Relaxation rate of a facilitated spin chain with additive rates

In equilibrium the sites of an infinite chain independently hold 0 or 1, with probabilities 1/4 and 3/4. Site i is redrawn at a rate equal to the number of the sets {i + 1, i + 2}, {i + 1, i + 3} and {i + 2, i + 3} that hold only 1's. Bound the generator's gap Δ.

All bounds are rounded outwards (lower ones down, upper ones up). The percentage width comes from the printed bounds, as does the percentage after “at least”, which is rounded down.

Minus the generator is H = Σhᵢ, where hᵢ = g(1 − average over site i), and the rate g depends on the context, which is written with a dot for that site. A site with 111 on its right is always mobile, so that string can spread to free any site, and only constants are invariant.

On 2 free sites (in parentheses) between fixed ones, the nonzero blocks of H are
(00,01,10,11)011 (and 1 more with this spectrum): [[3,−3,0,0], [−1,4,0,−3], [0,0,3,−3], [0,−1,−1,2]]/4, eigenvalues 0, 1/2, 1, 3/2
(00,01,10,11)110: [[6,−3,−3,0], [−1,10,0,−9], [−1,0,4,−3], [0,−3,−1,4]]/4, characteristic polynomial x(x − 1)(2x² − 10x + 11), eigenvalues 0, 1, (5 − √3)/2, (5 + √3)/2
(00,01,10,11)111: [[12,−9,−3,0], [−3,12,0,−9], [−1,0,10,−9], [0,−3,−3,6]]/4, characteristic polynomial x(x − 3)(2x² − 14x + 21), eigenvalues 0, (7 − √7)/2, 3, (7 + √7)/2
(01,11)010 (and 1 more with this spectrum): [[3,−3], [−1,1]]/4, eigenvalues 0, 1

On 3 free sites, the slowest blocks of H are
(000,001,010,011,100,101,110,111)011: [[3,−3,0,0,0,0,0,0], [−1,4,0,−3,0,0,0,0], [0,0,3,−3,0,0,0,0], [0,−1,−1,5,0,0,0,−3], [0,0,0,0,3,−3,0,0], [0,0,0,0,−1,4,0,−3], [0,0,0,0,0,0,3,−3], [0,0,0,−1,0,−1,−1,3]]/4, characteristic polynomial x(2x − 1)(x − 1)(2x − 3)(8x² − 12x + 3)(8x² − 20x + 9), eigenvalues 0, (3 − √3)/4, 1/2, (5 − √7)/4, 1, …
(000,001,010,011,100,101,110,111)101: [[3,−3,0,0,0,0,0,0], [−1,7,0,−3,0,−3,0,0], [0,0,6,−3,0,0,−3,0], [0,−1,−1,11,0,0,0,−9], [0,0,0,0,3,−3,0,0], [0,−1,0,0,−1,5,0,−3], [0,0,−1,0,0,0,4,−3], [0,0,0,−3,0,−1,−1,5]]/4, characteristic polynomial x(2x − 1)(x − 1)(2x − 3)(64x⁴ − 512x³ + 1376x² − 1456x + 483), eigenvalues 0, 1/2, 0.608, 1, 3/2, …
(001,011,101,111)010: [[3,−3,0,0], [−1,4,0,−3], [0,0,3,−3], [0,−1,−1,2]]/4, eigenvalues 0, 1/2, 1, 3/2

A short certificate, checked exactly, is M = 0.1{h₁,h₂} + 0.2{h₂,h₃} + 0.39{h₃,h₄} + 0.31{h₄,h₅} + 0.15{h₁,h₃} + 0.4{h₂,h₄} + 0.45{h₃,h₅} + 0.4{h₁,h₄} + 0.6{h₂,h₅} + {h₁,h₅} + ΣᵢΣ_P aᵢ(P) g(P) Pᵢ ≥ 0, where h = Σg(P) P, with one projector P for each context:
context | g | a₁, a₂, a₃, a₄, a₅ | g − Σa
·011 | 1 | 0.12, 0.55, −0.1, −0.05, 0.3 | 0.18
·101 | 1 | 0.11, 0.05, 0.08, 0.3, 0.28 | 0.18
·110 | 1 | 0.06, 0.14, 0.28, 0.22, 0.12 | 0.18
·111 | 3 | 0.32, 0.7, 0.57, 0.75, 0.48 | 0.18
The anticommutators have total weight 1 at each distance up to 4, as in H², and farther terms commute and have products ≥ 0. So the translates of M add up to at most H² − 0.18H, and Δ ≥ 0.18.

Upper bounds. A test function Σₓe^(ikx)uₓ gives Δ ≤ f/S, its Dirichlet form over its variance, per site. Below, [w] is 1 where the string w occurs and 0 elsewhere. For u = [000000] at k = 0, f sums probability × rate × |change|² over one direction of each move that contributes: 00000(1→0)011 27/262144 × 1/4 × 4; 00000(1→0)101 27/262144 × 1/4 × 1; 00000(1→0)110 27/262144 × 1/4 × 1; 00000(1→0)111 81/262144 × 3/4 × 1; 10000(1→0)011 81/262144 × 1/4 × 1. S is the Fourier sum of the covariances at all distances, and both come from unrounded values. The best few distinct bounds from each length of string, with k the best multiple of π/2 or π/3 for each u:
u | mean | covariance at distance 0, 1, … | k | S | f | Δ ≤
[0] | 1/4 | 3/16 | 0 | 3/16 | 81/256 | 27/16
[00] | 1/16 | 15/256, 3/256 | 0 | 21/256 | 243/2048 | 81/56
[10] | 3/16 | 39/256, −9/256 | π | 57/256 | 621/2048 | 207/152
[000] | 1/64 | 63/4096, 15/4096, 3/4096 | 0 | 99/4096 | 243/8192 | 27/22
[110] | 9/64 | 495/4096, −81/4096, −81/4096 | π/2 | 657/4096 | 2079/8192 | 231/146
[0000] | 1/256 | 255/65536, 63/65536, 15/65536, 3/65536 | 0 | 417/65536 | 243/32768 | 162/139
[00000] | 1/1024 | 0.000976, 0.000243, 0.0000601, 0.0000143, … | 0 | 1695/1048576 | 243/131072 | 648/565
[000000] | 1/4096 | 0.000244, 0.0000610, 0.0000152, 3.76×10⁻⁶, … | 0 | 6813/16777216 | 243/524288 | 864/757
Optimizing u on 2, 3, 7, 9 sites (2, 4, 64, 256 parameters, 0.2 s) gives Δ ≤ 1.36, 1.08, 0.688, 0.625.

Lower bounds. Let εₘ be the least nonzero level of m consecutive terms with the worst fixed boundary. Terms more than 3 apart commute, so their products are ≥ 0, and ‖h‖ ≤ 3. Squaring the block and adding its translates, as Knabe did, then gives Δ ≥ (mεₘ − 3² × 3)/(m − 3), which no length below makes positive. More flexibly, a semidefinite program makes Σᵢⱼhᵢhⱼ/(m − |i − j|) − γΣhᵢ/m + Y⊗1 − 1⊗Y ≥ 0 on the block, where Y acts on the excited states of m − 1 terms, within each class of strings that they connect. Over all translates Y cancels and only distant products are missing, so H² ≥ γH and Δ ≥ γ.
m | largest matrix | εₘ ≥ | that boundary | unknowns in Y | γ | seconds
4 | 16 | 0.3169 | …011 | 127 | 0.246 | 0.06
5 | 32 | 0.3169 | …011 | 559 | 0.354 | 0.2
6 | 64 | 0.3169 | …011 | 2345 | 0.422 | 4
7 | 128 | 0.3169 | …011 | – | not run | 0.04
8 | 256 | 0.3169 | …011 | – | not run | 0.1

What mattered at m = 5. Each version of that inequality is limited by a worst block state (uncertified), whose products at distance 0, 1, … add up to about the best γ, in units of its energy. With Y = 0 it has ≈0, 26, 14, 18, 42% of its energy on successive terms, whereas Y forces equal shares.
version | % of its energy in the leading contexts | products by distance | γ
Y = 0 | ·011: 65, ·101: 19, ·110: 14, ·111: 2 | 1.040, 0.180, −0.680, −0.748, ≈0 | none
no products beyond distance 3 | ·111: 42, ·011: 25, ·101: 21, ·110: 12 | 1.842, −0.314, −0.534, −0.718 | 0.275
full | ·111: 40, ·011: 24, ·101: 23, ·110: 13 | 1.800, −0.322, −0.493, −0.667, 0.036 | 0.354

So 0.422 ≤ Δ ≤ 0.625, a width of 32% of the upper bound. The level ε₈ ≤ 0.3170, with ≈0, ≈0, ≈0, ≈0, ≈0, 39, 39, 21% (100% in all before rounding) of its energy on successive terms, lies at least 24% below Δ: the ends put it inside the bulk gap.